The best shape of cluster for the site-dependent Hubbard model on the rectangular lattice at n = 1

Spin-½ electrons move on an infinite two-dimensional lattice with sites A and B in each cell. Each cell's bonds, with the far end's cell offset in brackets, are of two types:
  α (chains): A–B, B–A(1,1), with t = 1
  β (between chains): B–A(1,0), B–A(0,1), with t = 0.5
Each site has four bonds.

  H = −Σ_bonds t T_ij + Σ_sites (U/2) q_i²,

with T_ij = Σ_σ (c†_iσ c_jσ + h.c.) and q_i = n_i − 1. Here U = 0 on A; U = 6 on B. There is n = 1 electron per site, and e is the ground-state energy per site.

Which of these clusters of seven sites gives the highest lower bound on e? Sites are named by position, so B10 is site B of cell (1,0).
  (a) B02 A03 B03 B11 A12 B20 A21
  (b) A01 B01 A02 B10 B11 A12 A21
  (c) A00 B00 B01 B10 A11 B11 A22
  (d) B00 A01 B01 A02 A11 A12 B12
  (e) A01 B01 B10 A11 B11 A12 B12
  (f) B00 B01 B02 A11 B11 A12 B12
  (g) A00 B00 A01 B01 A10 B10 A11
  (h) A00 B00 A01 B01 A11 B11 A12
  (i) B00 A01 B01 A11 B11 A12 B12

Bounds are rounded outwards (lower ones down, upper ones up), and a tiny safety margin can shift even round values. Gaps come from the printed numbers.

Averaging a ground state over the lattice's symmetries keeps its energy and gives equivalent terms equal means. So if a cluster operator h has the same total coefficient, for each type of term, as one cell of H, then 2e = ⟨h⟩, which is at least the lowest level λ of h over all sectors of particle number and Sᶻ. Particle–hole symmetry makes a chemical potential unnecessary. A cluster's means refer to the lowest state of h, or to a mixture if there are several. A cell has two α bonds and two β bonds, so with the sites numbered as listed, equal weights are:
cluster | bonds | shape | weight of a bond (α, β) | of a site (A, B)
(a) | α 23, β 12 15 45 47 67 | path | 2, 2/5 | 1/3, 1/4
(b) | α 12 26 47, β 23 56 57 | tree | 2/3, 2/3 | 1/4, 1/3
(c) | α 12 25 56 67, β 35 45 | tree | 1/2, 1 | 1/3, 1/4
(d) | α 15 23 36 67, β 12 34 35 | 4-ring, three dangling sites | 1/2, 2/3 | 1/4, 1/3
(e) | α 12 26 45 67, β 24 34 56 | 4-ring, three dangling sites | 1/2, 2/3 | 1/3, 1/4
(f) | α 14 26 45 67, β 24 36 56 | 4-ring, three dangling sites | 1/2, 2/3 | 1/2, 1/5
(g) | α 12 27 34 56, β 23 25 47 67 | two 4-rings, one dangling site | 1/2, 1/2 | 1/4, 1/3
(h) | α 12 25 34 47 56, β 23 45 67 | two 4-rings, one dangling site | 2/5, 2/3 | 1/4, 1/3
(i) | α 14 23 36 45 67, β 12 34 56 | two 4-rings, one dangling site | 2/5, 2/3 | 1/3, 1/4

Upper bounds come from trial states. Uncorrelated sites, filled at random so as to minimize just the on-site terms, have energy 0. A Hartree–Fock state (local spins up to 0.31, hardly any net spin) gives e ≤ −0.6799. Separate strips holding 5/6 of the bonds, in matrix-product states of bond dimension 120, give e ≤ −0.7470. A gap is the distance from a lower bound to −0.7470, relative to the energy 0.7470 gained over the uncorrelated sites.

N lists the particle numbers in one optimal mixture, with uncertified probabilities.
cluster | equal weights | optimized weights | gap | N | seconds
(a) | −2.0848 | −1.6721 | 124% | 6 (0.06), 7 (0.88), 8 (0.06) | 3
(b) | −1.4068 | −1.1375 | 52% | 4 (0.119), 6 (0.039), 7 (0.007), 8 (0.828), others (0.007) | 1
(c) | −1.3792 | −1.1463 | 53% | 7 | 0.5
(d) | −1.1819 | −1.0001 | 34% | 4 (0.01), 6 (0.95), 8 (0.01), 10 (0.03) | 2
(e) | −1.2905 | −1.0822 | 45% | 6 (0.09), 7 (0.82), 8 (0.09) | 1
(f) | −1.1907 | −1.1174 | 50% | 6 (0.077), 7 (0.845), 8 (0.078) | 1
(g) | −1.1979 | −1.0001 | 34% | 5 (0.01), 6 (0.19), 7 (0.72), 8 (0.05), 9 (0.01), others (0.02) | 1
(h) | −1.0685 | −1.0100 | 35% | 6 (0.30), 7 (0.63), 8 (0.07) | 0.9
(i) | −1.1190 | −1.0393 | 39% | 7 | 1

Clusters (d) and (g) tie for best after optimization, while with equal weights (h) is best. Reweighting helps (a) most, by 0.4127.

The weights of (a) round to
  h = −2 T_23 − 0.94 T_12 − 0.05 T_15 − 0.01 T_45 + 0.1 q_1² + 2.9 q_3².
With 0, 1, 2, … electrons the lowest levels are about 3.00, −0.97, −3.14, −3.314, −3.344, −3.345, −3.345, −3.345, −3.345, −3.345, −3.344, −3.314, −3.14, −0.97, 3.00. The proved minimum gives e ≥ −3.3446/2 = −1.6723. A separate certificate, not shown, has less rounded coefficients, and its own minimum over all particle numbers gives −1.6721.

For (d), h is the sum over rows of the coefficient times the average of the operators.
operators | equal share | mean at equal shares (uncertified) | optimized coefficient, rounded
T_ij on α bonds, total −2:
  T_15 | 1/4 | 1.57 | 0
  T_23 | 1/4 | 1.16 | −1
  T_36 | 1/4 | 0.87 | −1
  T_67 | 1/4 | 1.54 | 0
T_ij on β bonds, total −1:
  T_12 | 1/3 | 0.55 | 0
  T_34 | 1/3 | 1.17 | −0.5
  T_35 | 1/3 | 0.27 | −0.5
q_i² on B, total 3:
  q_1² | 1/3 | 0.28 | 0
  q_3² | 1/3 | 0.34 | 3
  q_7² | 1/3 | 0.25 | 0
The levels are about 3.00, −0.68, −2.000, −2.000, −2.000, −2.000, −2.000, −2.000, −2.000, −2.000, −2.000, −2.000, −2.000, −0.68, 3.00. The proved minimum gives e ≥ −2.0001/2 ≥ −1.0001. Equal weights let ⟨T_34⟩ exceed ⟨T_35⟩ by 0.90, and the optimum brings both to about 0.57. Sites 1 and 7 end up unused.

The gap 0.2531 of (d) splits among the terms of H by the difference of their uncertified means:
term | coefficient per site | mean in the bound | in the best trial state | part of the gap
T_ij on α bonds | −1 | 1.143 | 0.996 | 0.147
T_ij on β bonds | −0.5 | 0.571 | 0.204 | 0.184
q_i² on B | 1.5 | 0.286 | 0.234 | −0.078

Two shapes can share H, each adding its own λ. Pairing (d) with (a), (b), (c), (e), (f), (g), (h) or (i) gains nothing at this precision.

Result: −1.0001 ≤ e ≤ −0.7470, a gap of 34%. The lower bound comes from cluster (d), as worked above. The best mean-field energy found, −0.6799, is too high by 0.0671 to 0.3202.

With U tripled, the optimized bounds become (a) −1.0599, (b) −0.5895, (c) −0.7164, (d) −0.5001, (e) −0.5674, (f) −0.6669, (g) −0.5001, (h) −0.5213 and (i) −0.5537, so the lead is unchanged.